Casimir bounds for Cu₁₅ as a polyhedron of 5 triangles and 7 pentagons

All 15 sites are Cu²⁺ (s = 1/2). H = Σ J Sᵢ·Sⱼ over 25 bonds (model values, cm⁻¹):
J = 20 on the path 1–2–…–15, 1–5, 1–8, 2–10, 3–12, 4–15, 6–14, 7–9, 7–14, 9–11, 11–13, 13–15
Bound E₀, the lowest of its 32,768 energies, by splitting H into solvable pieces.

Bounds are rounded outwards (lower ones down, upper ones up). Gaps, the slack and its shares come from the printed numbers.

If H is a sum of pieces, E₀ is at least the sum of their lowest eigenvalues. S(A) sums the spins on the sites A, so S(A)² = Σ s(s+1) + 2Σ Sᵢ·Sⱼ. Two such spins of sizes a and b, coupled to c (written a ⊗ b → c), have S(A)·S(B) = [c(c+1) − a(a+1) − b(b+1)]/2. Images are under the 10 symmetries generated by (1 4)(2 3)(7 14)(8 15)(9 13)(10 12) and (1 5)(2 4)(6 8)(9 14)(10 15)(11 13).

Minimizing each bond, E₀ ≥ −25×20×(1/2)×(1/2 + 1) = −375. That would need S₇·S(6,8,9,14) = −4×0.75 = −3, below its minimum −1.5.

A star is a site with some of its neighbours. A linear program shares the couplings among stars:
  10 S₇·S(6,8,9,14) ≥ −10×(1/2)×(2 + 1) = −15 [5 images]
  10 S₁·S(2,5,8) ≥ −10×(1/2)×(3/2 + 1) = −12.5; likewise S₂·S(1,3,10), S₃·S(2,4,12), S₄·S(3,5,15) and S₅·S(1,4,6)
  10 S₆·S(5,7,14) ≥ −10×(1/2)×(3/2 + 1) = −12.5; likewise S₈·S(1,7,9), S₁₀·S(2,9,11), S₁₂·S(3,11,13) and S₁₅·S(4,13,14)
Pairs in several pieces get their full J: 2×10 = 20 on 1–2, 1–8, 6–7, 7–9 (and pairs equivalent by symmetry). So E₀ ≥ −5×15 − 5×12.5 − 5×12.5 = −200. No weights do better: ⟨Sᵢ·Sⱼ⟩ = −0.5 on 1–2, 6–7; −0.25 on 1–8, 7–9 (and images) obeys all such inequalities at this energy. But it makes S(6,7,14)² = 2.25 + 2×(−2×0.5 − 0.25) = −0.25, below its minimum 0.75.

Adding triangles:
  10 S₁·S(2,8) ≥ −10×(1/2)×(1 + 1) = −10 [10 images]
  10 S(6,7,14)² ≥ 10×(1/2)×(3/2) = 7.5; likewise S(7,8,9)², S(9,10,11)², S(11,12,13)² and S(13,14,15)²
Pairs in several pieces get their full J: 2×10 = 20 on 1–2, 1–8 (and pairs equivalent by symmetry). Subtract the squares' s(s+1) terms, 150×0.75 = 112.5. So E₀ ≥ −10×10 + 5×7.5 − 112.5 = −175.

S(A)², S(B)² and S(A)·S(B) commute, so mixed pieces are solvable too, bonded or not:
  −0.55 S₁·S(2,3,4,10) + 0.15 S(2,3,4,10)² is least at 1/2 ⊗ 0 → 1/2: −0.55×0 + 0.15×0 = 0 [10 images]
  −0.8 S₁·S(2,7,9,10) + 0.2 S(2,7,9,10)² is least at 1/2 ⊗ 1 → 3/2: −0.8×0.5 + 0.2×2 = 0 [10 images]
  −0.3 S(1,2)·S(3,4,12) + 0.075 S(1,2)² + 0.1 S(3,4,12)² is least at 1 ⊗ 3/2 → 5/2: −0.3×1.5 + 0.075×2 + 0.1×3.75 = 0.075 [10 images]
  −0.4 S(7,9)·S(1,2,10) + 0.1 S(7,9)² + 0.15 S(1,2,10)² is least at 1 ⊗ 1/2 → 3/2: −0.4×0.5 + 0.1×2 + 0.15×0.75 = 0.1125 [10 images]
  10.4 S₁·S(2,5,8) + 1.7 S(2,5,8)² is least at 1/2 ⊗ 3/2 → 1: 10.4×(−1.25) + 1.7×3.75 = −6.625 [5 images]
  7.2 S₆·S(5,7,14) + 1.2 S(5,7,14)² is least at 1/2 ⊗ 3/2 → 1: 7.2×(−1.25) + 1.2×3.75 = −4.5 [5 images]
  6.4 S(6,7,14)² ≥ 6.4×(1/2)×(3/2) = 4.8; likewise S(7,8,9)², S(9,10,11)², S(11,12,13)² and S(13,14,15)²
  0.9 S(7,9,11)² ≥ 0.9×(1/2)×(3/2) = 0.675; likewise S(7,9,14)², S(7,13,14)², S(9,11,13)² and S(11,13,14)²
  −2.55 S₁·S₆ ≥ −2.55×(1/2)×(1/2) = −0.6375; likewise S₁·S₁₀, S₂·S₈, S₂·S₁₂, S₃·S₁₀, S₃·S₁₅, S₄·S₆, S₄·S₁₂, S₅·S₈ and S₅·S₁₅
  −1.8 S₇·S₁₁ ≥ −1.8×(1/2)×(1/2) = −0.45; likewise S₇·S₁₃, S₉·S₁₃, S₉·S₁₄ and S₁₁·S₁₄
Pairs in several pieces get their full J: 2×10.4 + 6×0.3 + 2×0.2 + 2×0.15 − 2×0.3 − 2×0.55 − 2×0.8 = 20 on 1–2; 3.4 + 2×0.3 − 6×0.3 − 4×0.55 = 0 on 1–3; 3.4 + 2×0.3 + 0.2 − 0.3 − 0.55 − 0.8 − 2.55 = 0 on 1–6; 2.4 + 0.4 − 3×0.4 − 2×0.8 = 0 on 1–7; 10.4 + 7.2 + 2×0.4 + 4×0.3 + 2×0.2 = 20 on 1–8; 0.4 − 0.4 = 0 on 1–11, 6–9; 0.3 − 0.3 = 0 on 1–12; 12.8 + 7.2 + 0.4 − 0.4 = 20 on 6–7; 12.8 + 2.4 + 2×1.8 + 2×0.4 + 2×0.2 = 20 on 7–9; 1.8 − 1.8 = 0 on 7–11 (and pairs equivalent by symmetry). Subtract the squares' s(s+1) terms, 178×0.75 = 133.5. So E₀ ≥ 10×0.075 + 10×0.1125 − 5×6.625 − 5×4.5 + 5×4.8 + 5×0.675 − 10×0.6375 − 5×0.45 − 133.5 = −168.5.

Any state's mean energy bounds E₀ from above. A collinear state with 2, 4, 6, 8, 9, 12, 13 down frustrates 1–5, 7–14, 8–9, 10–11, 12–13, 14–15 and gives −19×5 + 6×5 = −65. In a coupled state Sᵢ acts as gᵢS(A) (projection theorem), with g = 1 at first. Joining A to B adds the energy K times the product S(A)·S(B), where K = Σ J gᵢgⱼ over the bonds between them:
  Align S(1,7) to 1: g = 1/2.
  Align S(3,10) to 1: g = 1/2.
  Align S(4,13) to 1: g = 1/2.
  Align S(5,14) to 1: g = 1/2.
  Align S(9,12) to 1: g = 1/2.
  S(4,13) with S₁₅, 1 ⊗ 1/2 → 1/2: product (0.75 − 2 − 0.75)/2 = −1, K = 2×20×(1/2) = 20, energy −20; g scales by (2 − 1)/0.75 = 4/3 and −1/3.
  S(1,7) with S₈, 1 ⊗ 1/2 → 1/2: product (0.75 − 2 − 0.75)/2 = −1, K = 2×20×(1/2) = 20, energy −20; g scales by (2 − 1)/0.75 = 4/3 and −1/3.
  S(9,12) with S₁₁, 1 ⊗ 1/2 → 1/2: product (0.75 − 2 − 0.75)/2 = −1, K = 2×20×(1/2) = 20, energy −20; g scales by (2 − 1)/0.75 = 4/3 and −1/3.
  S(5,14) with S₆, 1 ⊗ 1/2 → 1/2: product (0.75 − 2 − 0.75)/2 = −1, K = 2×20×(1/2) = 20, energy −20; g scales by (2 − 1)/0.75 = 4/3 and −1/3.
  S(1,7,8) with S(4,13,15), 1/2 ⊗ 1/2 → 1: product (2 − 0.75 − 0.75)/2 = 0.25, K = 0, energy 0; g scales by 1/2 and 1/2.
  S(1,4,7,8,13,15) with S(5,6,14), 1 ⊗ 1/2 → 1/2: product (0.75 − 2 − 0.75)/2 = −1, K = 4×20×(1/3)×(2/3) + 20×(−1/3)×(1/3) + 20×(−1/6)×(2/3) = 40/3, energy −40/3.
  S₂ with S(9,11,12), 1/2 ⊗ 1/2 → 1: product (2 − 0.75 − 0.75)/2 = 0.25, K = 0, energy 0; g scales by 1/2 and 1/2.
  S(2,9,11,12) with S(3,10), 1 ⊗ 1 → 0: product (0 − 2 − 2)/2 = −2, K = 2×20×(1/2)×(1/2) + 2×20×(1/3)×(1/2) + 20×(−1/6)×(1/2) = 15, energy −30.
So E₀ ≤ −4×20 − 40/3 − 30 = −370/3, with S = 1/2 carried by S(1,4…8,13,14,15).

method | certified E₀ | relative gap to −137.78
25 bonds | ≥ −375.00 | 172%
+ 95 stars | ≥ −200.00 | 45%
+ 5 triangles | ≥ −175.00 | 27%
75 pieces as above | ≥ −168.50 | 22%
best mixed pieces found on pairs, ≤ 6 connected sites, stars or bicliques (0.1 s) | ≥ −166.82 | 21%
SDP, ⟨O†O⟩ ≥ 0 for O linear in the spins (15 moments, <0.1 s) | ≥ −242.71 | 76%
SDP, O quadratic (456 moments, 0.7 s) | ≥ −147.42 | 7.0%
collinear | ≤ −65.00 | 53%
coupled | ≤ −123.33 | 10%
matrix-product state (70 multiplets kept, S = 1/2, 2 s) | ≤ −137.78 | 0

Uncertified ⟨Sᵢ·Sⱼ⟩, averaged over images, in the matrix-product state (coupled state in brackets): −0.245 (−0.189) on 1–2, −0.527 (−0.467) on 1–8, −0.142 (−0.194) on 6–7, −0.322 (−0.189) on 7–9. The last split's slack, −137.78 + 168.5 = 30.72, divides among its pieces by how far their means in that state (from unrounded correlations) exceed their minima:
piece | mean | minimum | share with images
6.4 S(6,7,14)² | 6.64 | 4.8 | 30%
10.4 S₁·S(2,5,8) + 1.7 S(2,5,8)² | −5.64 | −6.625 | 16%
7.2 S₆·S(5,7,14) + 1.2 S(5,7,14)² | −3.58 | −4.5 | 15%
−2.55 S₁·S₆ | −0.36 | −0.6375 | 9%
−0.8 S₁·S(2,7,9,10) + 0.2 S(2,7,9,10)² | 0.21 | 0 | 7%
−0.55 S₁·S(2,3,4,10) + 0.15 S(2,3,4,10)² | 0.20 | 0 | 7%
−1.8 S₇·S₁₁ | −0.09 | −0.45 | 6%
0.9 S(7,9,11)² | 0.95 | 0.675 | 4%
−0.3 S(1,2)·S(3,4,12) + 0.075 S(1,2)² + 0.1 S(3,4,12)² | 0.18 | 0.075 | 3%
−0.4 S(7,9)·S(1,2,10) + 0.1 S(7,9)² + 0.15 S(1,2,10)² | 0.20 | 0.1125 | 3%